Ground-state energy of a 3:1:1 mixture of point ions with Z = 1, 3 and 8 in 2 dimensions

Classical point ions of the species P, Q and R, with charges Z = 1, 3 and 8, fill a plane in the proportions 3:1:1. The pair energy is Z_i Z_j/r. A rigid background of charge density −1 neutralizes them, so a formula unit takes the area 14. Bound E₀, the infimum of the energy per formula unit P₃QR over all periodic arrangements, with any cell.

Bounds are rounded outwards (lower ones down, upper ones up). Gaps and other differences come from the printed bounds.

Write 1/r = ∫ exp(−τr²) dτ/√(πτ). Each Gaussian is nonnegative and so is its transform, so it contributes at least the larger of 0 and ½[14π/τ − 76], from the mean density and ΣZ² = 76, before the background removes the first term. They cross at τ = (7/38)π. Integrating gives Onsager's smearing bound, E₀ ≥ −2 × 76 × √(7/38) ≥ −65.24.

Neutral crystals can coexist as thick slabs, and their energies add. The table gives Ewald energies per particle. It has the pure crystals and the best compounds tried (overall or for this composition), whose free parameters are tuned within a range.
formula | structure type | if unmixed | change | value, at most
P | triangular | – | – | −1.96051
Q | triangular | – | – | −10.18713
R | triangular | – | – | −44.36140
PR | checkerboard | −23.16096 | −0.12 | −23.28049
P₂Q | double rows (b/a = 2.7) | −4.70272 | −0.019 | −4.72178
P₂R | double rows (b/a = 2.2) | −16.09414 | −0.13 | −16.22034
P₂R | centred honeycomb | −16.09414 | −0.12 | −16.21114
P₄Q | squares in squares | −3.60583 | −0.015 | −3.62088
P₄R | squares in squares | −10.44069 | −0.11 | −10.55333
Q₄R | squares in squares | −17.02198 | −0.054 | −17.07615
P₆R | triangles in triangles | −8.01778 | −0.11 | −8.13177
The lowest combination with the right composition is (3/8) P₂R + (1/4) Q₄R + (3/8) P₆R, with E ≤ −60.938. Here P₂R is c2mm with a = 3.019 and b/a = 2.195, P at (0, 0.294), R at (0, 0). Here Q₄R is p4mm with a = 4.472, R at (0, 0), Q at (0.214, 1/2). Here P₆R is p6mm with a = 4.021, R at (0, 0), P at (0.425, 0.85).

More generally, replace each pair energy by a smooth h_ij(r) that is no larger. If the matrix of Fourier transforms ĥ_ij(k) is positive semidefinite, the sum of h over all pairs and self-pairs is a sum of squares over k, so keeping k = 0 alone gives E₀ ≥ [Σ n_i n_j ∫(h_ij − v_ij)/14 − Σ n_i h_ii(0)]/2, where n = 3, 1, 1 and v_ij is the true pair energy. A semidefinite program takes h_ij as a Gaussian-smoothed pair energy plus a polynomial in r² times a Gaussian, and interval arithmetic verifies it. Its dual is the relaxed optimum, a set of neighbour shells (uncertified, and counted only above 0.02 neighbours) that no crystal need have. The table has the nearest shell of the pairs with R. Gaps are relative to the size of the upper bound.
method | R around P | R around Q | R around R | lower bound | gap | seconds (per Gaussian width)
Gaussians | – | – | – | −65.24 | 7.1% | –
degree 3 | 1.81 at 2.18 | 8.14 at 2.79 | – | −61.237 | 0.49% | 1.3
degree 7 | 2.29 at 2.04 | 3 at 2.48 | 2.44 at 3.45 | −61.051 | 0.19% | 1.7
degree 15 | 2.34 at 2.03 | 2.73 at 2.45 | 5.53 at 3.90 | −61.043 | 0.17% | 3.4
degree 25 | 2.29 at 2.03 | 2.86 at 2.45 | 5.37 at 3.90 | −61.042 | 0.17% | 8.7
So −61.042 ≤ E₀ ≤ −60.938. For comparison, P₂R has 2 P around P at 1.62, 1 R around P at 1.95 and 2 R around R at 3.02; Q₄R has 2 Q around Q at 1.81, 2 R around Q at 2.43 and 4 R around R at 4.47; P₆R has 1 P around P at 1.04, 2 R around P at 2.08 and 6 R around R at 4.02.

Do the species mix? For one species with Z = 1 at density 1, the same method proves an energy ε of at least −1.9605158 per particle. By scaling, a fully separated state, whatever its crystals, has E ≥ Σ n Z^(3/2) ε ≥ −60.431, and the pure crystals above give E ≤ −60.430. The combination above is lower, so mixing saves between 0.507 and 0.612 per formula unit.